Where are the electrons of Ga²²⁺?

Ga²²⁺ (fluorine-like gallium) has 9 electrons and a fixed nucleus, with H = Σᵢ(−½∇ᵢ² − 31/rᵢ) + W (continuum, nonrelativistic, atomic units), where W sums 1/rᵢⱼ over 36 pairs. Let n count the electrons within R of the nucleus. Bound ⟨n⟩ in an exact ground state, of energy E, for R = 0.073, 0.18 and 0.28 bohr.

Bounds are rounded outwards (lower ones down, upper ones up). The gap and percentages come from the printed numbers.

The Hartree–Fock determinant 1s² 2s² 2p⁵ ²P° gives E ≤ −1591.9. So for any number t, a lower bound L on H + tn gives, in the ground state, t⟨n⟩ ≥ L − E ≥ L + 1591.9. Smearing the 9 electrons to Gaussians of width s lowers their repulsion, and their difference from a screening charge (charges q shaped like exp(−r²/a²)) has a positive Coulomb energy. Dropping that square gives Onsager's inequality W ≥ Σᵢu(rᵢ) − D, with u(r) = maxₛ[Σq erf(r/√(a² + s²))/r − 1/(√(2π)s)] and D = ΣΣqq′/√(π(a² + a′²)). That leaves independent electrons, whose lowest levels we add up. At t = 0, (q, a) = (1.45, 0.047), (3.28, 0.12), (4.26, 0.23) gives D ≤ 217.20 (the unrounded sum of self-energies near 17.8, 35.8, 31.5 and cross terms near 41.6, 29.7, 60.8). At a few radii, with one term for each Gaussian and the smeared electron's self-energy last, adding the terms as rounded:

r | best s | u(r) | screened charge 31 − ru
0.02 | 0.035 | 26.9 + 29.4 + 20.6 − 11.4 = 65.5 | 29.7
0.05 | 0.042 | 21.4 + 27.7 + 20.3 − 9.5 = 59.9 | 28.0
0.1 | 0.060 | 13.6 + 23.2 + 19.1 − 6.6 = 49.3 | 26.1
0.2 | 0.10 | 7.2 + 15.2 + 15.8 − 4.0 = 34.2 | 24.2
0.5 | 0.26 | 2.88 + 6.47 + 8.17 − 1.53 = 15.99 | 23.0

Lower bounds on the filled levels of −½∇² − 31/r + u are 1s² −420.64, 2s² −84.25, 2p⁵ −80.35, so E ≥ −1411.53 − 217.20 ≥ −1628.8. That gap, 36.9 or 2.3% of the upper bound's size, gets divided by t, so t can't be small, while a large t distorts the atom.

The term tn is a barrier of radius R for t > 0, which bounds the count from below, and a well for t < 0, which bounds it from above. The screening is refitted each time. The table has the best t of a round series, and, if that gives information, a smaller and a larger one.

R | t | L | count
0.073 | 100 | −1435.8 | ≥ 1.56
0.073 | 200 | −1262.0 | ≥ 1.64
0.073 | 500 | −931.6 | ≥ 1.32
0.073 | −70 | −1776.3 | ≤ 2.64
0.073 | −150 | −1962.2 | ≤ 2.47
0.073 | −300 | −2389.0 | ≤ 2.66
0.18 | 20 | −1523.7 | ≥ 3.41
0.18 | 50 | −1389.3 | ≥ 4.05
0.18 | 100 | −1218.0 | ≥ 3.73
0.18 | −20 | −1745.7 | ≤ 7.69
0.18 | −50 | −1944.0 | ≤ 7.05
0.18 | −100 | −2309.6 | ≤ 7.18
0.28 | 20 | −1473.5 | ≥ 5.92
0.28 | 50 | −1273.1 | ≥ 6.37
0.28 | 100 | −1076.3 | ≥ 5.15
0.28 | −70 | −2217.7 | ≤ 8.94
0.28 | −150 | −2917.8 | ≤ 8.84
0.28 | −300 | −4250.3 | ≤ 8.87

For the barrier of height 50 and radius 0.18, (q, a) = (1.68, 0.052), (2.8, 0.16), (4.49, 0.28) gives D ≤ 175.36 and, per electron, the lower bounds 1s² −379.86, 2s² −72.01, 2p⁵ −62.03, so H + tn ≥ −1213.89 − 175.36 ≥ −1389.3. Hence ⟨n⟩ ≥ (−1389.3 + 1591.9)/50 ≥ 4.05. Keeping the screening of t = 0 would give only 3.96.

For the well of depth 50 and radius 0.18, (q, a) = (1.23, 0.044), (3.4, 0.1), (4.35, 0.18) gives D ≤ 258.60 and, per electron, the lower bounds 1s² −462.43, 2p⁶ −109.32, 2s −104.61, so H + tn ≥ −1685.39 − 258.60 ≥ −1944.0. Hence ⟨n⟩ ≤ (−1944.0 + 1591.9)/(−50) ≤ 7.05. Keeping the screening of t = 0 would give only 7.11.

Taking the best rows, and that the count lies between 0 and 9:

R | subshells with ⟨r⟩ < R | determinant's count | certified count | enclosed charge 31 − ⟨n⟩
0.073 | 1s | 2.00 | 1.64 to 2.47 | 28.53 to 29.36
0.18 | 1s | 5.43 | 4.05 to 7.05 | 23.95 to 26.95
0.28 | 1s 2s 2p | 7.93 | 6.37 to 8.84 | 22.16 to 24.63

The intervals span 42%, 55% and 31% of the determinant's counts. On average at most 2.63 electrons lie beyond 0.28 bohr, and at least 0.16 do.